Bounds on the charge dispersion of a superconducting island with Josephson energy −25 cos φ − 0.8 cos 4φ

A superconducting island has H = 4(n − g)² + V in units of its charging energy e²/2C, with V = −25 cos φ − 0.8 cos 4φ. The phase φ has period 2π, and n = −i d/dφ counts Cooper pairs, with no cut-off. The offset charge is g. V has a local minimum of −25.8 at φ = 0; a local maximum of 24.2 at φ = π. Bound the charge dispersion, Δ, which is the ground energy at g = ½ minus that at g = 0.

Bounds, including derived ones, are rounded outwards (lower ones down, upper ones up). Percentages and the relative width of Δ's interval come from the printed numbers.

Gauging g away makes ψ periodic at g = 0 and antiperiodic at g = ½. Let E₀ be the lowest periodic level, and E₊ and E₋ the lowest even and odd antiperiodic ones, so that Δ = min(E₊, E₋) − E₀. In z = cos φ, V = −6.4z⁴ + 6.4z² − 25z − 0.8. Each of these states has the sign of a known function G, so μₜ = ∫zᵗ Gψ dφ are moments of a positive measure (Handy and Bessis). Write (H − E)Gh = GR, with primes for d/dz. Then ∫GRψ = 0 for h = zᵗ is their recursion, and their Hankel minors are nonnegative.
For E₀, with G = 1 and μ₀ = 1:
  R = (4z² − 4)h″ + 4zh′ + (−6.4z⁴ + 6.4z² − 25z − 0.8 − E)h
  −6.4μₜ₊₄ + 6.4μₜ₊₂ − 25μₜ₊₁ + [0.8(5t² − 1) − E]μₜ − 4t(t − 1)μₜ₋₂ = 0
  μ₄ = (−4 − 5E − 125μ₁ + 32μ₂)/32
  μ₅ = (16μ₁ − 5Eμ₁ − 125μ₂ + 32μ₃)/32
  μ₆ = (−44 − 5E − 125μ₁ + 108μ₂ − 5Eμ₂ − 125μ₃)/32
  μ₂μ₄ − μ₃² = (−4μ₂ − 5Eμ₂ − 125μ₁μ₂ + 32μ₂² − 32μ₃²)/32 ≥ 0
For E₊, with G = cos(φ/2) and μ₀ = 1:
  R = (4z² − 4)h″ + (8z − 4)h′ + (−6.4z⁴ + 6.4z² − 25z + 0.2 − E)h
  −6.4μₜ₊₄ + 6.4μₜ₊₂ − 25μₜ₊₁ + [0.2(20t² + 20t + 1) − E]μₜ − 4tμₜ₋₁ − 4t(t − 1)μₜ₋₂ = 0
  μ₄ = (1 − 5E − 125μ₁ + 32μ₂)/32
  μ₅ = (−20 + 41μ₁ − 5Eμ₁ − 125μ₂ + 32μ₃)/32
  μ₆ = (−39 − 5E − 165μ₁ + 153μ₂ − 5Eμ₂ − 125μ₃)/32
  μ₂μ₄ − μ₃² = (μ₂ − 5Eμ₂ − 125μ₁μ₂ + 32μ₂² − 32μ₃²)/32 ≥ 0
For E₋, with G = sin(φ/2) and μ₀ = 1:
  R = (4z² − 4)h″ + (8z + 4)h′ + (−6.4z⁴ + 6.4z² − 25z + 0.2 − E)h
  −6.4μₜ₊₄ + 6.4μₜ₊₂ − 25μₜ₊₁ + [0.2(20t² + 20t + 1) − E]μₜ + 4tμₜ₋₁ − 4t(t − 1)μₜ₋₂ = 0
  μ₄ = (1 − 5E − 125μ₁ + 32μ₂)/32
  μ₅ = (20 + 41μ₁ − 5Eμ₁ − 125μ₂ + 32μ₃)/32
  μ₆ = (−39 − 5E − 85μ₁ + 153μ₂ − 5Eμ₂ − 125μ₃)/32
  μ₂μ₄ − μ₃² = (μ₂ − 5Eμ₂ − 125μ₁μ₂ + 32μ₂² − 32μ₃²)/32 ≥ 0

An h with R > 0 contradicts this, and so excludes E. For G = 1 and E = −17.8,
  h = −z⁴ − z³ − 1.4z² − 2.5z − 0.55
  h′ = −4z³ − 3z² − 2.8z − 2.5
  h″ = −12z² − 6z − 2.8
  R = 6.4z⁸ + 6.4z⁷ + 2.56z⁶ + 34.6z⁵ − 61.44z⁴ − 34z³ + 60.78z² − 14.75z + 1.85
R is positive for −1 < z < 1, with minimum 0.29 at z ≈ 0.883. Here h changes sign at z ≈ −0.250. Kept only where h < 0, so that hR < 0, the test function is a trial state of energy below E, so E₀ < −17.8.
For G = cos(φ/2) and E = −20,
  h = z² + 0.6
  h′ = 2z
  h″ = 2
  R = −6.4z⁶ + 2.56z⁴ − 25z³ + 48.04z² − 23z + 4.12
R is positive for −1 < z < 1. As h > 0 too, the local energy E + R/h exceeds E, and E₊ > −20 (Barta).
The table has the best bounds found as more moments are used, each with an exactly checked h. Diagonalization guides the search for E.

moments up to | E₀ | E₊ | E₋ | Δ | seconds
z⁴ | [−25.9, 24.4] | [−24.9, 25.3] | [−24.9, 25.4] | ≤ 51.2 | 0.09
z⁶ | [−20.4, −14.0] | [−19.7, −15.6] | [−10.4, −0.6] | ≤ 4.8 | 0.09
z⁸ | [−18.56, −17.92] | [−18.43, −18.05] | [−5.7, −4.42] | ≤ 0.51 | 0.1
z¹⁰ | [−18.290, −18.248] | [−18.279, −18.258] | [−4.943, −4.858] | ≤ 0.032 | 0.1
z¹² | [−18.2709, −18.2688] | [−18.27019, −18.2692] | [−4.8963, −4.8923] | ≤ 0.0017 | 0.2
z¹⁶ | [−18.2698544, −18.2698518] | [−18.26974322, −18.2697421] | [−4.8940692, −4.8940647] | [0.00010858, 0.00011230] | 0.2
z²⁰ | [−18.269853101, −18.269853099] | [−18.269742737, −18.269742736] | [−4.894066754, −4.894066751] | [0.000110362, 0.000110365] | 0.4

The last interval for Δ has a width of 2.7×10⁻⁵ times its midpoint. At g = ½ the ground state is even about φ = 0 in this gauge, and the first excitation energy lies in [13.375675982, 13.375675986].

The same method gives Δ as the capacitance is scaled, with V and the unit of energy kept. The factors 2 and 3 were not tried, as diagonalization gives too small a Δ there. The semiclassical estimate is 2ω exp(−S)/√(eπ), where ω is a well's harmonic quantum and S the action under the barrier at ω/2 above the minimum.

factor | Δ | ω | S | estimate | against the nearer bound
0.5 | [0.00822819, 0.00822905] | 24.59 | 6.937 | 0.0163 | 98% above
1 | [0.000110362, 0.000110365] | 17.39 | 11.027 | 1.93×10⁻⁴ | 75% above